Two equal rooms joined by two doors

The hard box 0 < x < 20, 0 < y < 9 has a thin hard wall at x = 10, open for 0 < y < 1 and 2 < y < 7. Bound the lowest levels of the continuum −∇².

Bounds, including those on the lowest level's shift, are rounded outwards (lower ones down, upper ones up). Gaps and the shift come from the printed numbers.

Without the wall, the first levels are 481π²/32400 = 0.1465 and 181π²/8100 = 0.220543. With the doors shut, the first is 181π²/8100 = 0.220543. At energy E, the mode sin qy with q = mπ/9 has κ = √(q² − E), and with unit value at the wall and zero at both ends, its slope drops there by D = 2κ coth 10κ.

Weinstein's method lowers the levels by relaxing ψ = 0 on the wall to the single condition ∫gψ dy = 0. Take g = 3 on (1, 1.25), 3 on (1.25, 1.75), 11 on (1.75, 2), 12 on (7, 7.25) and 2 on (7.25, 9), so that G = ∫g sin qy dy = [3 cos(q) + 8 cos(7q/4) − 11 cos(2q) + 12 cos(7q) − 10 cos(29q/4) − 2 cos(9q)]/q. At E = 0.175:

m | κ | D | G | G²/D ≤
1 | 0.230549i | −0.41656 | 5.5714 | −74.51
2 | 0.5589 | 1.118 | −0.304 | 0.09
3 | 0.9600 | 1.920 | 9.8752 | 50.80
4 | 1.332 | 2.664 | −0.635 | 0.16
5 | 1.6945 | 3.389 | 2.9567 | 2.58
6 | 2.052 | 4.104 | −1.083 | 0.29
7 | 2.4074 | 4.815 | −4.870 | 4.93
8 | 2.761 | 5.522 | −1.576 | 0.45
9 | 3.1136 | 6.227 | −3.588 | 2.07
10 | 3.4655 | 6.931 | −1.725 | 0.43

The later terms add at most 10.66, for a total of at most −2.05. A negative total means that the constraint removes the one level below E, so λ₁ ≥ 0.175. From above, let ψ solve −∇²ψ = Eψ in each room. Across the doors it is piecewise linear, with 0 at the ends and 0 at 0.5, 1 at 2.5, 2 at 4.5 and 1 at 6.5. Its transform is F = [−2 sin(2q) + 3/2 sin(5q/2) + sin(9q/2) + 3/2 sin(13q/2) − 2 sin(7q)]/q². At E = 0.18:

m | κ | D | F | F²D ≤
1 | 0.24115i | −0.5388 | 5.9664 | −19.18
3 | 0.9574 | 1.9148 | −2.7029 | 13.99
5 | 1.693 | 3.386 | −0.148 | 0.08
7 | 2.4063 | 4.813 | 0.405 | 0.79
9 | 3.113 | 6.226 | 0.405 | 1.03
11 | 3.816 | 7.632 | −0.370 | 1.05
13 | 4.518 | 9.036 | −0.155 | 0.22
15 | 5.219 | 10.44 | 0.145 | 0.22
17 | 5.919 | 11.84 | 0.1667 | 0.33
19 | 6.619 | 13.24 | −0.133 | 0.24

The modes that the table skips have F = 0. The later terms add at most 0.39, for a total of at most −0.84. This has the sign of ∫|∇ψ|² − Eψ², so λ₁ ≤ 0.18. With several functions of each kind the sums become matrices, whose negative eigenvalues count the levels. The first row below starts afresh, with a constant g on each piece of wall and a single hat function in each door, and later rows subdivide these, most finely near the wall's tips. Levels that the first row already fixes to within 0.05% are left out.

functions g, ψ | λ₁ | λ₃ | λ₅ | λ₁'s gap/shift | time
2, 2 | 0.171 to 0.187 | 0.372 to 0.401 | 0.566 to 0.586 | 37% | 0.2 s
8, 7 | 0.1758 to 0.1783 | 0.3804 to 0.3848 | 0.5702 to 0.5738 | 5.7% | 0.2 s
15, 16 | 0.17651 to 0.17704 | 0.3814 to 0.3824 | 0.5708 to 0.5714 | 1.2% | 0.3 s
32, 35 | 0.176704 to 0.176761 | 0.3818 to 0.3820 | 0.5709 to 0.5711 | 0.13% | 0.5 s

The shift of λ₁ from the shut room is 0.04378 to 0.04384, and the table divides by the first. This shift is also the splitting from the lowest odd state, since that ignores the doors.